Density-matrix bounds for the pyrrolide ion (C₄H₄N⁻) as its C1–H1 and C2–H2 bonds stretch, (10e, 10o)

The model geometry is planar C2v, with these bond lengths in Å: C1–C2 1.40; C1–C4, C2–C3 1.38; C3–N, C4–N 1.35; C1–H1, C2–H2 1.09; C3–H3, C4–H4 1.09. Angles: C4–C1–C2 105°, H1–C1–C2 127°, H4–C4–C1 128°. From there C1–H1 and C2–H2 are set to r = 0.9, 1.09, 1.3, 1.6, 1.9, 2.2 and 2.7 Å, the pieces moving rigidly. At each point H is the Coulomb Hamiltonian of 10 electrons in the 10 natural orbitals of a ¹A₁ CASSCF/6-31G solution, with 13 inner orbitals (7 a₁, 1 b₁, 5 b₂) kept full. This finite model is defined by its integrals in double precision, and its lower bounds say nothing about the continuum.

Orbitals at 1.09 Å (C2v labels; main atomic weights):
1 (a₁): σ(C–C, C–H); C1/C2 2p 41%, C1/C2 2s 38%
2 (b₂): σ(C1–H1, C2–H2); H1/H2 1s 49%, C1/C2 2p 36%
3 (a₁): σ(C–C, C–H); C1/C2 2p 73%, H1/H2 1s 25%
4 (a₂): π(C2–C3, C1–C4); C3/C4 2p 70%, C1/C2 2p 29%
5 (b₁): π(C1–C2); C1/C2 2p 87%, N 2p 9%
6 (a₂): π*(C–C); C1/C2 2p 71%, C3/C4 2p 26%
7 (b₁): π*(C–N); C3/C4 2p 52%, N 2p 30%
8 (b₂): σ*(C–C, C–H); C1/C2 2s 46%, C1/C2 2p 28%
9 (a₁): σ*(C1–H1, C2–H2); H1/H2 1s 53%, C1/C2 2p 26%
10 (b₂): σ*(C–C, C–H); C1/C2 2p 68%, H1/H2 1s 26%

E(r) is H's lowest singlet eigenvalue, in millihartree (mEh) from −208.109 hartree. The correlation energy will mean its depth below the restricted Hartree–Fock solution of H that is reached from Φ, the closed-shell determinant of these orbitals with most weight in that state. How do the lower bounds hold up along this path, and do MP2 or coupled cluster fall below them?

Energy bounds are rounded outwards (lower ones down, upper ones up), and MP2, CCSD and CCSD(T) energies towards E. The bounds' gaps, and the percentages that follow, come from the printed numbers.

⟨H⟩ is linear in the one- and two-electron density matrices (the moments), so its minimum under conditions that every state obeys is a lower bound, here certified in interval arithmetic. The minimizing moments are called the optimum. With annihilators a, occupations n = a†a and their total N, ⟨B†B⟩ ≥ 0 for any linear combination B of monomials aa (D), a†a† (Q) or a†a (G). For aaa (T1) or a†aa (T2), the three-electron terms cancel in ⟨B†B + BB†⟩ ≥ 0. The moments are spin-invariant, and obey the sum rules ⟨X(N − 10)⟩ = ⟨XS_z⟩ = 0 for X = 1 or a†a.

Full CI gives the trial state Ψ (¹A₁), which is numerically exact, so the gaps below are the lower bounds' own slack.
r | natural occupations | weight of Φ | correlation energy | E ≤
0.9 Å | 1.99 1.99 1.98 1.96 1.95 0.05 0.04 0.02 0.01 0.01 | 0.94 | 93.9 | −33.613
1.09 Å | 1.98 1.98 1.98 1.96 1.95 0.05 0.04 0.02 0.02 0.02 | 0.93 | 105 | −105.395
1.3 Å | 1.98 1.96 1.96 1.96 1.95 0.06 0.04 0.04 0.04 0.02 | 0.91 | 120 | −71.771
1.6 Å | 1.98 1.95 1.94 1.92 1.92 0.09 0.08 0.06 0.04 0.02 | 0.87 | 146 | 21.725
1.9 Å | 1.98 1.95 1.94 1.85 1.84 0.17 0.15 0.07 0.04 0.02 | 0.80 | 178 | 106.020
2.2 Å | 1.98 1.95 1.94 1.75 1.71 0.30 0.25 0.07 0.04 0.02 | 0.69 | 219 | 166.546
2.7 Å | 1.98 1.95 1.93 1.54 1.40 0.61 0.45 0.07 0.05 0.02 | 0.49 | 302 | 219.57

Lower bounds, with each gap as a share of the correlation energy:
r | DQ | DQG | DQG+T1 | DQG+T1+T2
0.9 Å | −1398 (1453%) | −50.64 (18%) | −38.44 (5.1%) | −34.030 (0.44%)
1.09 Å | −1812 (1625%) | −124.27 (18%) | −111.19 (5.5%) | −105.914 (0.49%)
1.3 Å | −2011 (1616%) | −92.6 (17%) | −79.07 (6.1%) | −72.450 (0.57%)
1.6 Å | −2075 (1436%) | −1.8 (16%) | 11.59 (6.9%) | 20.748 (0.67%)
1.9 Å | −2044 (1208%) | 78.8 (15%) | 92.70 (7.5%) | 104.680 (0.75%)
2.2 Å | −1993 (986%) | 135.3 (14%) | 150.52 (7.3%) | 164.788 (0.80%)
2.7 Å | −1921 (709%) | 183.6 (12%) | 201.83 (5.9%) | 217.13 (0.81%)
mean seconds | 0.3 | 0.4 | 1.3 | 11

Next is the DQG optimum, uncertified. An eigenvalue is the least value of a condition's mean square over B with coefficients of norm 1 (– if above −10⁻⁵). At 2.7 Å another singlet is so close that the optimum may resemble a mixture of states.
r | DQG gap | largest difference from Ψ's occupations | T1 eigenvalue | T2 eigenvalue | gap closed by T1
0.9 Å | 17.027 | 0.013 | −0.0079 | −0.012 | 72%
1.09 Å | 18.875 | 0.014 | −0.0090 | −0.015 | 69%
1.3 Å | 20.829 | 0.015 | −0.010 | −0.017 | 65%
1.6 Å | 23.525 | 0.018 | −0.014 | −0.022 | 57%
1.9 Å | 27.22 | 0.041 | −0.019 | −0.025 | 51%
2.2 Å | 31.246 | 0.068 | −0.024 | −0.029 | 49%
2.7 Å | 35.97 | 0.098 | −0.049 | −0.064 | 51%

At 1.09 Å, Ψ has the leading weights |2222200000⟩ 0.926, |2221111000⟩ 0.013, |2222020000⟩ 0.0089 (digits are occupations of that point's natural orbitals, in order). The DQG optimum violates T2, for example on orbitals 4 [π(C2–C3, C1–C4)], 5 [π(C1–C2)], 6 [π*(C–C)] and 7 [π*(C–N)]. Take B₁ = a†₅↓a₆↑a₄↑ and B₂ = a†₄↓a₇↑a₄↑ (braces are anticommutators).
rounded mean of | Ψ | DQG
{B₁†, B₁} = n₄↑(1−n₅↓)n₆↑ + (1−n₄↑)n₅↓(1−n₆↑) = n₅↓ − n₄↑n₅↓ + n₄↑n₆↑ − n₅↓n₆↑ | 0.0193 | 0.0130
{B₂†, B₂} = n₄↑(1−n₄↓)n₇↑ + (1−n₄↑)n₄↓(1−n₇↑) | 0.0103 | 0.0082
{B₁†, B₂} = −[n₄↑ + (1−n₄↑)]a†₄↓a†₆↑a₇↑a₅↓ = −a†₄↓a†₆↑a₇↑a₅↓ | −0.0131 | −0.0133
In the last column the cross term's size exceeds the Cauchy–Schwarz limit √(0.0130×0.0082) = 0.0103. For B = B₁ + B₂, ⟨B†B + BB†⟩ = 0.0130 + 0.0082 − 2×0.0133 = −0.0054, against 0.0034 in Ψ. Alone, this 2×2 block gives E ≥ −124.09, closing 1.0% of the gap.

That optimum also violates T1, for example on orbitals 4 [π(C2–C3, C1–C4)], 6 [π*(C–C)] and 7 [π*(C–N)]. Take B₁ = a₆↓a₆↑a₄↑ and B₂ = a₇↓a₇↑a₄↑.
rounded mean of | Ψ | DQG
{B₁†, B₁} = n₄↑n₆↑n₆↓ + (1−n₄↑)(1−n₆↑)(1−n₆↓) = 1 − n₄↑ − n₆↑ − n₆↓ + n₄↑n₆↑ + n₄↑n₆↓ + n₆↑n₆↓ | 0.0186 | 0.0125
{B₂†, B₂} = n₄↑n₇↑n₇↓ + (1−n₄↑)(1−n₇↑)(1−n₇↓) | 0.0060 | 0.0047
{B₁†, B₂} = [n₄↑ + (1−n₄↑)]a†₆↑a†₆↓a₇↓a₇↑ = a†₆↑a†₆↓a₇↓a₇↑ | 0.0093 | 0.0114
In the last column the cross term's size exceeds the Cauchy–Schwarz limit √(0.0125×0.0047) = 0.0077. For B = B₁ − B₂, ⟨B†B + BB†⟩ = 0.0125 + 0.0047 − 2×0.0114 = −0.0056, against 0.0060 in Ψ. Alone, this 2×2 block gives E ≥ −124.12, closing 0.8% of the gap.

At 2.7 Å, where the DQG gap is largest in mEh, Ψ has the leading weights |2222200000⟩ 0.492, |2221111000⟩ 0.177, |2222020000⟩ 0.110. The DQG optimum violates T2, for example on orbitals 3 [π(C1–C2)] and 9 [π*(C–N)]. For B = a†₉↓a₉↑a₃↑, {B†, B} = n₃↑n₉↑(1−n₉↓) + (1−n₃↑)(1−n₉↑)n₉↓ = n₉↓ + n₃↑n₉↑ − n₃↑n₉↓ − n₉↑n₉↓ has the mean 0.004 in Ψ, but −0.010 in that optimum. Alone, this inequality gives E ≥ 184.2, closing 1.7% of the gap.

That optimum also violates T1, for example on orbitals 5 [σ(C1–H1, C2–H2)] and 6, 7 [σ*(C1–H1, C2–H2)]. Take B₁ = a₇↓a₆↑a₅↑ and B₂ = a₇↑a₆↓a₅↑.
rounded mean of | Ψ | DQG
{B₁†, B₁} = n₅↑n₆↑n₇↓ + (1−n₅↑)(1−n₆↑)(1−n₇↓) = 1 − n₅↑ − n₆↑ − n₇↓ + n₅↑n₆↑ + n₅↑n₇↓ + n₆↑n₇↓ | 0.118 | 0.093
{B₂†, B₂} = n₅↑n₆↓n₇↑ + (1−n₅↑)(1−n₆↓)(1−n₇↑) | 0.074 | 0.027
{B₁†, B₂} = [n₅↑ + (1−n₅↑)]a†₆↑a†₇↓a₇↑a₆↓ = a†₆↑a†₇↓a₇↑a₆↓ | −0.090 | −0.077
In the last column the cross term's size exceeds the Cauchy–Schwarz limit √(0.093×0.027) = 0.050. For B = B₁ + B₂, ⟨B†B + BB†⟩ = 0.093 + 0.027 − 2×0.077 = −0.034, against 0.012 in Ψ. Alone, this 2×2 block gives E ≥ 183.9, closing 0.8% of the gap.

MP2, CCSD (iterated from the CISD amplitudes) and CCSD(T) are floating-point values for the same H, on the restricted Hartree–Fock solution that Φ relaxes to. A value below a lower bound is marked with the first rung that shows it. Unmarked values lie above E.
r | HOMO–LUMO gap (hartree) | MP2 | CCSD | CCSD(T)
0.9 Å | 0.61 | −11.5 | −32.96 | −33.40
1.09 Å | 0.61 | −79.4 | −104.60 | −105.14
1.3 Å | 0.61 | −40.2 | −70.74 | −71.45
1.6 Å | 0.51 | 64.5 | 23.27 | 22.20
1.9 Å | 0.40 | 164.4 | 108.3 | 106.62
2.2 Å | 0.34 | 244.8 | 170.0 | 166.97
2.7 Å | 0.27 | 333.5 | 219.62 | 211.5 < DQG+T1+T2
CCSD(T) is below this H's exact energy at 2.7 Å, by at least 217.13 − 211.5 = 5.63 mEh (1.9% of the correlation energy).

One point's lower bound and another's upper bound enclose E(2.7 Å) − E(1.09 Å), which the trial energies put at 324.965.
conditions | at least | at most | width over that
DQG | 183.6 − (−105.395) = 288.995 | 219.57 − (−124.27) = 343.84 | 17%
DQG+T1 | 201.83 − (−105.395) = 307.225 | 219.57 − (−111.19) = 330.76 | 7.2%
DQG+T1+T2 | 217.13 − (−105.395) = 322.525 | 219.57 − (−105.914) = 325.484 | 0.91%
DQG proves that 1.09 Å is the lowest of these points in this orbital space, whereas DQ cannot rule out 0.9 Å, 1.3 Å, 1.6 Å, 1.9 Å, 2.2 Å or 2.7 Å.